Casimir bounds for Mn₁₂ as a hexagonal antiprism

Sites 1, 3, 4, 6, 7, 8, 10, 11 are Mn²⁺ (s = 5/2); sites 2, 5, 9, 12 are Mn³⁺ (s = 2). H = Σ J Sᵢ·Sⱼ over 24 bonds (model values, cm⁻¹):
J = 12 on 2–9, 5–12
J = 4 on 1–2, 2–3, 2–8, 3–9, 4–5, 5–6, 5–11, 6–12, 7–12, 8–9, 9–10, 11–12
J = 3 on 1–6, 3–4, 7–8, 10–11
J = 2 on 1–7, 1–8, 3–10, 4–10, 4–11, 6–7
Bound E₀, the lowest of its 1.0×10⁹ energies, by splitting H into solvable pieces.

Bounds, including those in the coupled state's steps, are rounded outwards (lower ones down, upper ones up). Gaps, the slack and its shares come from the printed numbers.

If H is a sum of pieces, E₀ is at least the sum of their lowest eigenvalues. S(A) sums the spins on the sites A, so S(A)² = Σ s(s+1) + 2Σ Sᵢ·Sⱼ. Two such spins of sizes a and b, coupled to c (written a ⊗ b → c), have S(A)·S(B) = [c(c+1) − a(a+1) − b(b+1)]/2. Images are under the 4 symmetries generated by (1 4)(2 5)(3 6)(7 10)(8 11)(9 12) and (1 10)(2 9)(3 8)(4 7)(5 12)(6 11).

Minimizing each bond, E₀ ≥ −12×4×2×(5/2 + 1) − 4×3×(5/2)×(5/2 + 1) − 6×2×(5/2)×(5/2 + 1) − 2×12×2×(2 + 1) = −690. That would need S₁·S(2,6,7,8) = −7 − 3×8.75 = −33.25, below its minimum −26.25.

A star is a site with some of its neighbours. A linear program shares the couplings among stars:
  S₁·S(2,6,7,8) ≥ −(5/2)×(19/2 + 1) = −26.25; likewise S₄·S(3,5,10,11), S₇·S(1,6,8,12) and S₁₀·S(3,4,9,11)
  3 S₂·S(1,3,9) ≥ −3×2×(7 + 1) = −48; likewise S₅·S(4,6,12), S₉·S(2,8,10) and S₁₂·S(5,7,11)
  S₃·S(4,9,10) ≥ −(5/2)×(7 + 1) = −20; likewise S₆·S(1,7,12), S₈·S(1,2,7) and S₁₁·S(4,5,10)
  3 S₂·S(8,9) ≥ −3×2×(9/2 + 1) = −33; likewise S₅·S(11,12), S₉·S(2,3) and S₁₂·S(5,6)
  S₃·S(2,4) ≥ −(5/2)×(9/2 + 1) = −13.75; likewise S₆·S(1,5), S₈·S(7,9) and S₁₁·S(10,12)
Pairs in several pieces get their full J: 3 + 1 = 4 on 1–2, 2–3, 2–8; 3×1 = 3 on 1–6; 2×1 = 2 on 1–7, 1–8; 4×3 = 12 on 2–9 (and pairs equivalent by symmetry). So E₀ ≥ −4×26.25 − 4×48 − 4×20 − 4×33 − 4×13.75 = −564. No weights do better: ⟨Sᵢ·Sⱼ⟩ = −5 on 1–2, 2–3, 2–8, 3–9, 4–5, 5–6, 5–11, 6–12, 7–12, 8–9, 9–10, 11–12; −8.75 on 1–6, 3–4, 7–8, 10–11; −6.25 on 1–7, 1–8, 3–10, 4–10, 4–11, 6–7; −6 on 2–9, 5–12 obeys all such inequalities at this energy. But it makes S(1,6,7)² = 26.25 + 2×(−8.75 − 2×6.25) = −16.25, below its minimum 0.75.

Adding triangles:
  S₁·S(2,6,8) ≥ −(5/2)×(7 + 1) = −20; likewise S₄·S(3,5,11), S₇·S(6,8,12) and S₁₀·S(3,9,11)
  S₁·S(2,6) ≥ −(5/2)×(9/2 + 1) = −13.75; likewise S₄·S(3,5), S₇·S(8,12) and S₁₀·S(9,11)
  0.5 S(1,6,7)² ≥ 0.5×(1/2)×(3/2) = 0.375; likewise S(1,7,8)², S(3,4,10)² and S(4,10,11)²
  2 S₂·S(1,9) ≥ −2×2×(9/2 + 1) = −22; likewise S₅·S(4,12), S₉·S(2,10) and S₁₂·S(5,7)
  2 S(2,3,9)² ≥ 2×(1/2)×(3/2) = 1.5; likewise S(2,8,9)², S(5,6,12)² and S(5,11,12)²
Pairs in several pieces get their full J: 2 + 2×1 = 4 on 1–2; 3×1 = 3 on 1–6; 2×1 = 2 on 1–7, 1–8; 2×4 + 2×2 = 12 on 2–9 (and pairs equivalent by symmetry). Subtract the squares' s(s+1) terms, 14×8.75 + 16×6 = 218.5. So E₀ ≥ −4×20 − 4×13.75 + 4×0.375 − 4×22 + 4×1.5 − 218.5 = −434. Bicliques such as S(1,7)·S(6,8) gain nothing.

Any state's mean energy bounds E₀ from above. A collinear state with 2, 4, 6, 8, 10, 12 down frustrates 1–7, 2–8, 3–9, 4–10, 5–11, 6–12 and gives −2×48 − 8×20 − 4×18.75 − 4×12.5 + 2×12.5 + 4×20 = −276. In a coupled state Sᵢ acts as gᵢS(A) (projection theorem), with g = 1 at first. Joining A to B adds the energy K times the product S(A)·S(B), where K = Σ J gᵢgⱼ over the bonds between them:
  Align S(2,8,10) to 7: g = 2/7 for s = 2 and 5/14 for s = 5/2, inner bonds 4×5 = 20.
  Align S(5,7,11) to 7: g = 2/7 for s = 2 and 5/14 for s = 5/2, inner bonds 4×5 = 20.
  S(2,8,10) with S₉, 7 ⊗ 2 → 5: product (30 − 56 − 6)/2 = −16, K = 12×(2/7) + 2×4×(5/14) = 44/7, energy −704/7; g scales by (56 − 16)/30 = 4/3 and −1/3.
  S(2,8,9,10) with S₆, 5 ⊗ 5/2 → 15/2: product (63.75 − 30 − 8.75)/2 = 12.5, K = 0, energy 0; g scales by (30 + 12.5)/63.75 = 2/3 and 1/3.
  S(5,7,11) with S₁₂, 7 ⊗ 2 → 5: product (30 − 56 − 6)/2 = −16, K = 12×(2/7) + 2×4×(5/14) = 44/7, energy −704/7; g scales by (56 − 16)/30 = 4/3 and −1/3.
  S₁ with S(2,6,8,9,10), 5/2 ⊗ 15/2 → 5: product (30 − 8.75 − 63.75)/2 = −21.25, K = 4×(16/63) + 3×(1/3) + 2×(20/63) = 167/63, energy < −56.329; g scales by (8.75 − 21.25)/30 = −5/12 and 17/12.
  S₃ with S(5,7,11,12), 5/2 ⊗ 5 → 15/2: product (63.75 − 8.75 − 30)/2 = 12.5, K = 0, energy 0; g scales by (8.75 + 12.5)/63.75 = 1/3 and 2/3.
  S(1,2,6,8,9,10) with S(3,5,7,11,12), 5 ⊗ 15/2 → 5/2: product (8.75 − 30 − 63.75)/2 = −42.5, K = 5206/3969, energy < −55.745; g scales by (30 − 42.5)/8.75 = −10/7 and 17/7.
  S(1,2,3,5…12) with S₄, 5/2 ⊗ 5/2 → 0: product (0 − 8.75 − 8.75)/2 = −8.75, K = 3×(17/21) + 4×(272/441) + 2×(−850/1323) + 2×(340/441) = 6817/1323, energy < −45.085.
So E₀ ≤ 2×20 − 2×704/7 − 56.329 − 55.745 − 45.085 < −318.30, with S = 0.

method | certified E₀ | relative gap to −332.46
24 bonds | ≥ −690.00 | 108%
+ 132 stars | ≥ −564.00 | 70%
+ 12 triangles | ≥ −434.00 | 31%
+ 12 bicliques | ≥ −434.00 | 31%
+ mixtures of S(A)², S(B)², S(A)·S(B) on pairs, ≤ 6 connected sites, stars or bicliques (0.3 s) | ≥ −364.33 | 9.6%
SDP, ⟨O†O⟩ ≥ 0 for O linear in the spins (21 moments, <0.1 s) | ≥ −399.94 | 20%
SDP, O quadratic (612 moments, 0.7 s) | ≥ −334.46 | 0.60%
collinear | ≤ −276.00 | 17%
coupled | ≤ −318.30 | 4.3%
matrix-product state (80 multiplets kept, S = 0, 3 s) | ≤ −332.46 | 0

Uncertified ⟨Sᵢ·Sⱼ⟩, averaged over images, in the matrix-product state (coupled state in brackets): −5.15 (−5.56) on 1–2, −7.48 (−6.58) on 1–6, 5.26 (5.62) on 1–7, −6.15 (−6.56) on 1–8, −4.75 (−5.41) on 2–3, 4.04 (4.73) on 2–8, −5.03 (−4.57) on 2–9. The last split's slack, −332.46 + 434 = 101.54, divides among its pieces by how far their means in that state (from unrounded correlations) exceed their minima:
piece | mean | minimum | share with images
2 S(2,3,9)² | 18.5 | 1.5 | 67%
0.5 S(1,6,7)² | 4.8 | 0.375 | 17%
2 S₂·S(1,9) | −20.4 | −22 | 6%
S₁·S(2,6,8) | −18.8 | −20 | 5%
S₁·S(2,6) | −12.6 | −13.75 | 5%